Three proposed lower bounds for three attracting masses, 2, 7 and 7

In the 3D continuum (ħ = 1), three particles with masses 2, 7 and 7 have
H = p₁²/4 + p₂²/14 + p₃²/14 − 5/r₁₂ − 2/r₁₃ − 5/r₂₃.
E is the bottom of the spectrum at zero total momentum, with no exchange symmetry imposed.
Test these claims.
(a) Give the pairs 9/16, 9/16 and 7/8 of their own relative kinetic energy, which divides their ground states by those numbers: E ≥ −(175/9)/(9/16) − (28/9)/(9/16) − (175/4)/(7/8).
(b) With reduced masses 14/9, 14/9 and 7/2, no pair can lie below its own ground state, so E ≥ −175/9 − 28/9 − 175/4.
(c) E is concave in the inverse masses and couplings, so they may be replaced by their means, 11/42 and 4. Hall and Post's bound then gives E ≥ −(9/8)·4²/(11/42).

Final and intermediate bounds are rounded outwards (lower ones down, upper ones up) unless marked otherwise, with their coefficients rounded in the safe direction. Gaps come from the printed bounds.

1. A trial state. Any state's mean energy bounds E from above. Put r₁₂ = x + y, r₁₃ = x + z, r₂₃ = y + z, with volume r₁₂r₁₃r₂₃ dx dy dz. For the weight exp(−αx − βy − γz), let Π = αβγ. In units of 1/Π³, the overlap (the integral of 1) is 2(α + β + γ)(αβ + αγ + βγ) − 4Π, and the integral of 1/r₁₂ is 2α²β² + (α + β + γ)Π. By parts, ψ = e^(−F) has ⟨p²⟩ = ⟨∇²F⟩/2. Take ψ = exp(−r₁₂ − r₁₃/2 − 5r₂₃/2).
ψ² has (α, β, γ) = (3, 7, 6), Π = 126 and overlap 2·16·81 − 4·126 = 2088. 1/r₁₂ gives 2·21² + 2016 = 2898, 1/r₁₃ gives 2·18² + 2016 = 2664 and 1/r₂₃ gives 2·42² + 2016 = 5544.
Then p₁² gives 2898 + (1/2)·2664 = 4230, p₂² gives 2898 + (5/2)·5544 = 16758 and p₃² gives (1/2)·2664 + (5/2)·5544 = 15192. The kinetic energy is (1/4)·4230 + (1/14)·16758 + (1/14)·15192 = 46755/14 and the net attraction is 5·2898 + 2·2664 + 5·5544 = 47538.
Multiplying the exponents by λ gives ⟨H⟩ ≤ 1.600λ² − 22.76λ. At λ ≈ 7.113, E ≤ −22.76²/(4·1.600) ≤ −80.9.

2. A bound that holds. Each of these momenta is conjugate to its pair's separation, and is squared using p₁ + p₂ + p₃ = 0:
k₁₂ = 7p₁/8 − p₂/8, k₁₂² = 7p₁²/8 + p₂²/8 − 7p₃²/64
k₁₃ = 0.8p₁ − p₃/5, k₁₃² = 0.8p₁² − 0.16p₂² + p₃²/5
k₂₃ = 0.4p₂ − 0.6p₃, k₂₃² = −0.24p₁² + 0.4p₂² + 0.6p₃²
The kinetic energy is at least 0.245k₁₂² + 0.0847k₁₃² + 0.135k₂₃², term by term:
p₁²: (7/8)·0.245 + 0.8·0.0847 − 0.24·0.135 ≤ 1/4
p₂²: (1/8)·0.245 − 0.16·0.0847 + 0.4·0.135 ≤ 1/14
p₃²: −(7/64)·0.245 + 0.2·0.0847 + 0.6·0.135 ≤ 1/14
As ak² − g/r ≥ −g²/(4a), E ≥ −(25/0.245 + 4/0.0847 + 25/0.135)/4 ≥ −83.7.

3. The claims.
(a) comes to −90.1 (rounded down), and is sound. At zero total momentum the pairs' kinetic energies add up to the total with the weights (mᵢ + mⱼ)/16, which are 9/16, 9/16 and 7/8.
(b) comes to −66.4 (rounded down), and is false: the trial state lies at least 14.5 below it. At zero total momentum the pairs' kinetic energies add up to the total only with the weights (mᵢ + mⱼ)/16, which are 9/16, 9/16 and 7/8.
(c) comes to −68.8 (rounded down), and is false: the trial state lies at least 12.1 below it. Concavity runs the other way: the symmetric system is the mean of the six relabellings of this one, so its energy is at least E.

Result: −83.7 ≤ E ≤ −80.9. Relative to the trial state's total binding, 80.9, the gaps are 3.5% (shared kinetic energy) and 11.4% (claim (a)).